Quantum free energy of two trapped particles with a double-well bond at T = 1/2

With ħ and Boltzmann's constant 1, H = (p_x² + p_y²)/2 + V on the whole plane, and V = x² + y² − (3/2)(x − y)² + (1/4)(x − y)⁴. Bound F = −T ln Z, where Z = tr e^(−H/T).

Bounds are rounded outwards (lower ones down, upper ones up), and the gaps between them come from the printed numbers, unless stated otherwise.

Expanded, V = (1/4)x⁴ − x³y + (3/2)x²y² − xy³ + (1/4)y⁴ − (1/2)x² + 3xy − (1/2)y².

Take a Gaussian state centred at 0 with covariances [11/25, −1/25; −1/25, 11/25] in position and [3/4, 0; 0, 3/4] in momentum. By Wick, ⟨x⁴⟩ = 363/625, ⟨x³y⟩ = −33/625, ⟨x²y²⟩ = 123/625, ⟨xy³⟩ = −33/625, ⟨y⁴⟩ = 363/625, ⟨x²⟩ = 11/25, ⟨xy⟩ = −1/25 and ⟨y²⟩ = 11/25, so ⟨H⟩ = 3/4 + 363/2500 + 33/625 + 369/1250 + 33/625 + 363/2500 − 11/50 − 3/25 − 11/50 = 2203/2500. The covariances' product has eigenvalues (n + ½)² = 3/10, 9/25, and those Bose occupations give the entropy S = Σ[(n + 1)ln(n + 1) − n ln n] ≈ 0.5291. Any state has ⟨H⟩ − TS ≥ F (Gibbs–Bogoliubov), so F ≤ 0.6167.

Oscillator states |n,m⟩ of frequencies 4/3 and 4/3 have ⟨H⟩ = (27/128)n² + (27/32)nm + (27/128)m² + (355/384)n + (355/384)m + 137/192, whose lowest values are 0.714, 1.849, 1.849, 3.406, 3.406, 3.828. By Peierls's inequality their Boltzmann factors sum to at most Z, so all those with n, m ≤ 17 together give F ≤ 0.6151.

From below, V = (5/8)x² + (3/4)xy + (5/8)y² − 81/64 + P with P = (1/4)(x² − 2xy + y² − 9/4)² ≥ 0. Dropping P lowers every level, and leaves a harmonic well with floor −81/64, Hessian [5/4, 3/4; 3/4, 5/4] and ω² = 1/2, 2. The floor plus Σ T ln(2 sinh(ω/2T)), about −1.26563 + 0.21428 + 0.67664, gives F ≥ −0.3748.

Golden–Thompson, tr e^(A+B) ≤ tr e^A e^B, puts F above its classical value: Z ≤ (T/2π) ∫e^(−V/T). The first factor is 0.07958, and interval arithmetic puts the integral at most 13.0682, so F ≥ −0.0196.

Jensen's inequality for paths about their centroid (Feynman–Hibbs) smears V with variance 1/(12T) = 1/6 into (1/4)x⁴ − x³y + (3/2)x²y² − xy³ + (1/4)y⁴ + 2xy − 1/12. The same formula then bounds Z from below, with an integral of at least 4.361, so F ≤ 0.5292.

Another split, picked for its gap in a larger basis, is V = 2x² − 2xy + 2y² − 25/4 + P with P = (1/4)(x² − 2xy + y² − 5)². Now keep P, and let Π project on the harmonic well's states of few quanta. The levels of ΠHΠ bound F from above. Replacing P by the smaller PΠ(ΠPΠ)⁻¹ΠP (Bazley–Fox) bounds it from below, and changes only finitely many harmonic levels, so the rest sum exactly. Gaps are relative to the estimated mean energy above V's minimum, Δ ≈ 1.81.
quanta | states | F ≥ | F ≤ | gap/Δ | time
1 | 3 | −1.614 | 0.937 | 141% | <0.01 s
2 | 6 | −0.330 | 0.557 | 49% | <0.01 s
4 | 15 | 0.441 | 0.460 | 1.0% | <0.01 s
6 | 28 | 0.4502 | 0.4536 | 0.19% | <0.01 s
8 | 45 | 0.45081 | 0.45118 | 0.020% | <0.01 s
12 | 91 | 0.450896 | 0.450911 | 0.00083% | 0.03 s
16 | 153 | 0.4508988 | 0.4508993 | 2.8×10⁻⁵% | 0.05 s
With 15 states the first levels lie in [0.574, 0.583], [1.36, 1.39], [1.98, 2.02], [2.75, 2.80], [2.77, 3.29], [3.23, 3.44]. With the first split, 45 states would leave an unrounded gap of 4.5% of Δ. That split's harmonic bound beats the first row's lower bound.

These are the bounds on F over a range of temperatures, with each simple method's parameters chosen anew.
T | harmonic: F ≥ | classical: F ≥ | 153 states | Gaussian: F ≤ | Peierls: F ≤ | Hibbs: F ≤
1 | −1.093 | −0.415 | [−0.128, −0.127] | 0.119 | 0.083 | −0.105
1/2 | −0.375 | −0.020 | [0.450, 0.451] | 0.617 | 0.616 | 0.530
1/4 | −0.205 | −0.151 | [0.565, 0.566] | 0.691 | 0.701 | 0.775
1/8 | −0.175 | −0.398 | [0.576, 0.577] | 0.693 | 0.705 | 1.320